The best order of 6 unequal ions on a ring

6 classical particles move on a circle of radius 1: 2 of kind A (charge q = 1), 1 of kind B (charge q = 2), 1 of kind C (charge q = 4) and 2 of kind D (charge q = 9). A pair at chord distance r adds qq′/r. Find the order in the ground state, and enclose its energy E₀.

Bounds, including the cost of other orders, are rounded outwards (lower ones down, upper ones up), and the closest rival's energy down and its slack up. Percentages come from the printed bounds.

Clusters first. Each pair is best off diametrically opposite, which gives AA 1 × 0.5, AB 2 × 1, AC 2 × 2, AD 4 × 4.5, BC 1 × 4, BD 2 × 9, CD 2 × 18, DD 1 × 40.5. So E₀ ≥ 123. The sum of a triple's three such pair energies has the minimum (certified as below) AAB 2.859 (×1), AAC 5.032 (×1), AAD 10.305 (×2), ABC 7.859 (×2), ABD 15.824 (×4), ACD 26.573 (×4), ADD 52.820 (×2), BCD 34.671 (×2), BDD 64.564 (×1), CDD 87.046 (×1). Each pair lies in 4 triples, and dividing the total by 4 gives E₀ ≥ 135.09. The 15 clusters of 4, divided by 6, give 144.92. The 6 clusters of 5, divided by 4, give 153.74.

In a fixed cyclic order a pair's angle θ stays between 0 and 2π, and with r = 2 sin(θ/2) its energy has a second derivative of at least (1/8)qq′. Under shifts δ with Σqδ = 0, the pairs' Taylor terms ½ × (1/8)qq′(δ − δ′)² add up to (13/8)Σqδ², as Σq = 26. So trial angles with net torques G (per radian) bound their whole order by E ≥ E_trial − Σ (2/13)G²/q. Take ACADBD at 0, 44.3, 88.7, 150.8, 224.3, 297.9 degrees. For each later particle, a row gives the distance, the pair energy and the torque on that particle, each calculated from the angles.
A₁ | 0.754, 5.30458, 6.5155 | 1.398, 0.71527, 0.3658 | 1.935, 4.65016, 0.6056 | 1.852, 1.07968, −0.2198 | 1.032, 8.72455, −7.2457
C₂ | 0.756, 5.29323, 6.4853 | 1.603, 22.46479, 8.3876 | 2, 4, 0 | 1.601, 22.47945, −8.4084
A₃ | 1.032, 8.72455, 7.2457 | 1.852, 1.08006, 0.2204 | 1.935, 4.65016, −0.6056
D₄ | 1.197, 15.042, 10.0718 | 1.918, 42.22853, 6.2343
B₅ | 1.198, 15.02445, 10.0418
particle | G | slack
A₁ | −0.0214 | 7.0×10⁻⁵
C₂ | 0.051 | 0.00010
A₃ | −0.0094 | 1.4×10⁻⁵
D₄ | −0.0672 | 7.7×10⁻⁵
B₅ | 0.0306 | 7.2×10⁻⁵
D₆ | 0.0164 | 4.6×10⁻⁶
The rows' pair energies sum to 20.47424 + 54.23747 + 14.45477 + 57.27053 + 15.02445. The minimum for ACADBD is therefore in [161.46112, 161.46147].

trial for ACADBD | lower | upper | gap/E₀
equal spacing | 152 | 167 | 9.3%
equilibrium rounded to 5° | 161.23 | 161.52 | 0.18%
equilibrium rounded to 1° | 161.437 | 161.466 | 0.018%
equilibrium rounded to 0.1° | 161.46112 | 161.46147 | 0.00022%
Measured from the final upper bound, the cluster bounds leave 24%, 16%, 10% and 4.8%.

The closest rival, ACBDAD, taken at 0, 44, 96, 167, 233, 298, has the torques −0.061, 0.263, −0.225, 0.179, −0.218, 0.061, so it can't go below its energy less its slack, 161.5476 − 0.0151 = 161.5325. Certifying all 16 orders (up to rotation and reflection) at their equilibria, in interval arithmetic, took 0.02 s.
rank | order | spacings, each to the nearest degree | E, at least
1 | ACADBD | 44, 44, 62, 74, 74, 62 | 161.46140
2 | ACBDAD | 44, 52, 71, 65, 65, 62 | 161.5458
3 | ABDACD | 34, 71, 62, 45, 86, 61 | 161.567
4 | ABDCAD | 34, 71, 86, 45, 62, 61 | 161.568
5 | AADBCD | 27, 62, 71, 52, 86, 62 | 161.611
6 | ABCDAD | 33, 51, 85, 66, 65, 60 | 161.796
7 | AACDBD | 26, 42, 85, 74, 73, 60 | 161.803
8 | ABDADC | 32, 70, 65, 66, 85, 42 | 161.883
9 | ABADCD | 33, 33, 60, 87, 87, 60 | 161.900
10 | AABDCD | 25, 32, 70, 87, 87, 59 | 162.051
11 | ABCADD | 33, 50, 44, 62, 111, 60 | 162.297
12 | ABDDAC | 32, 70, 112, 62, 44, 41 | 162.396
13 | AACBDD | 26, 41, 51, 71, 111, 60 | 162.401
14 | ABACDD | 32, 31, 41, 85, 112, 60 | 162.72
15 | AABCDD | 25, 31, 49, 85, 111, 59 | 162.78
16 | AABDDC | 24, 31, 69, 111, 85, 40 | 162.92
The first equilibrium's energy is at most 161.46141. So 161.46140 ≤ E₀ ≤ 161.46141, and the ground state is ACADBD. Any inequivalent order costs at least 0.084 more, about 0.052% of E₀.